An electron in a layer with an electric field, a magnetic field and a Robin wall: local-energy bounds

In effective atomic units, H = −½ d²/dz² − 20z + 2z² acts in the 1D continuum region 0 < z < 1, with ∂ψ/∂z = −0.25ψ at z = 0 and ψ = 0 at z = 1. The electric force is 20, towards the right wall. A magnetic field B = 2 lies in the plane of the walls, and the momentum along them centres its parabola at z = 0. Bound E, the second level, from both sides.

Bounds, including intermediate ones, are rounded outwards (lower ones down, upper ones up). Gaps and shortfalls come from the printed numbers.

Since −20z + 2z² ≥ −18, and the second level without it is at least 10.85, E ≥ −7.150.

Put z = x and write ψ = f(x). On 0 < x < 1,
  Hf = [−f″ − (40x − 4x²)f]/2.
The boundary conditions are f′(0) = −(1/4)f(0) and f(1) = 0. Any such f with one simple node and a bounded local energy e = Hf/f is the second eigenfunction of H − e, with eigenvalue 0, so E lies between the extremes of e. The node is put at x = 4/9. For e to stay finite, f needs f″(1) = 0 and f″(4/9) = 0.

The simplest choice is f = 736 − 184x + 2736x² − 29964x³ + 44901x⁴ − 18225x⁵ = (1 − x)(4 − 9x)(184 + 552x + 2064x² − 2025x³). Then e = (−684 + 16570x − 10672x² − 40176x³ + 44628x⁴ − 4050x⁵)/(184 + 552x + 2064x² − 2025x³), which is least at x = 0 and greatest at x = 1, so −171/46 ≤ E ≤ 5616/775.

Degree 8 allows:
  f = (1 − x)(4 − 9x)(28 + 84x + 119x² + 36x³ − 36x⁴ − 320x⁵ + 189x⁶) = 112 − 28x − 364x² − 647x³ + 459x⁴ − 488x⁵ + 4592x⁶ − 5337x⁷ + 1701x⁸,
  f′ = −28 − 728x − 1941x² + 1836x³ − 2440x⁴ + 27552x⁵ − 37359x⁶ + 13608x⁷,
  f″ = −728 − 3882x + 5508x² − 9760x³ + 137760x⁴ − 224154x⁵ + 95256x⁶,
  2·Hf = 728 − 598x − 3940x² + 24208x³ − 113336x⁴ + 203206x⁵ − 73900x⁶ − 185632x⁷ + 231848x⁸ − 89388x⁹ + 6804x¹⁰,
  e = (91 + 221x + 21x² + 2597x³ − 5774x⁴ + 792x⁵ + 6328x⁶ − 4420x⁷ + 378x⁸)/(28 + 84x + 119x² + 36x³ − 36x⁴ − 320x⁵ + 189x⁶).
Expand both polynomials in x^j(1 − x)^(8 − j):
j | numerator | denominator | ratio
0 | 91 | 28 | 3.25
1 | 949 | 308 | 3.08
2 | 4116 | 1491 | 2.76
3 | 12460 | 4082 | 3.05
4 | 21631 | 6829 | 3.17
5 | 16917 | 6784 | 2.49
6 | 7534 | 3706 | 2.03
7 | 2902 | 980 | 2.96
8 | 234 | 100 | 2.34
The denominators are positive, so f has no other zero and e is a weighted mean of the ratios. Rows 6 and 0 prove 2.03 ≤ E ≤ 3.25. Subdivision sharpens that to 2.34 ≤ E ≤ 3.25, with e least at x = 1.

The next level is Δ ≈ 18.8 higher. Polynomials that share a numerical solution's node, near x = 0.4506, are fitted to flatten e about its energy. Checked exactly, they give:
degree | lower | upper | gap/Δ | seconds
7 | 2.3 | 3.9 | 0.085 | 0.01
9 | 2.80 | 2.93 | 0.0069 | 0.02
11 | 2.8567 | 2.8602 | 1.9e-4 | 0.03
13 | 2.858339 | 2.858379 | 2.1e-6 | 0.04
16 | 2.85835854 | 2.85835878 | 1.3e-8 | 0.08

At E ≈ 2.858 the eigenfunction's series begins 1 − 0.25x − 2.86x² − 6.43x³ + 2.53x⁴ + 7.50x⁵, and f/112 begins 1 − 0.25x − 3.25x² − 5.78x³ + 4.10x⁴ − 4.36x⁵. The printed f of degree 8 has ⟨z⟩ ≈ 0.3715, against 0.3658 for the eigenfunction (both uncertified). Its bounds are 0.048 Δ apart, while its mean energy is only 1.4e-4 Δ below E (from unrounded values). With the node held at 4/9, the fit of degree 16 gives only 2.42 ≤ E ≤ 3.12, a gap of 0.037 Δ. The comparison bound falls short of the best upper bound by 0.53 Δ (potential's minimum).

Local-energy bounds on the same level as the outer wall moves:
outer wall's z | lower | upper
0.7 | 16.089 | 16.090
0.9 | 5.915 | 5.916
1 | 2.858 | 2.859
1.3 | −2.711 | −2.710
The level crosses zero between z = 1 and 1.3.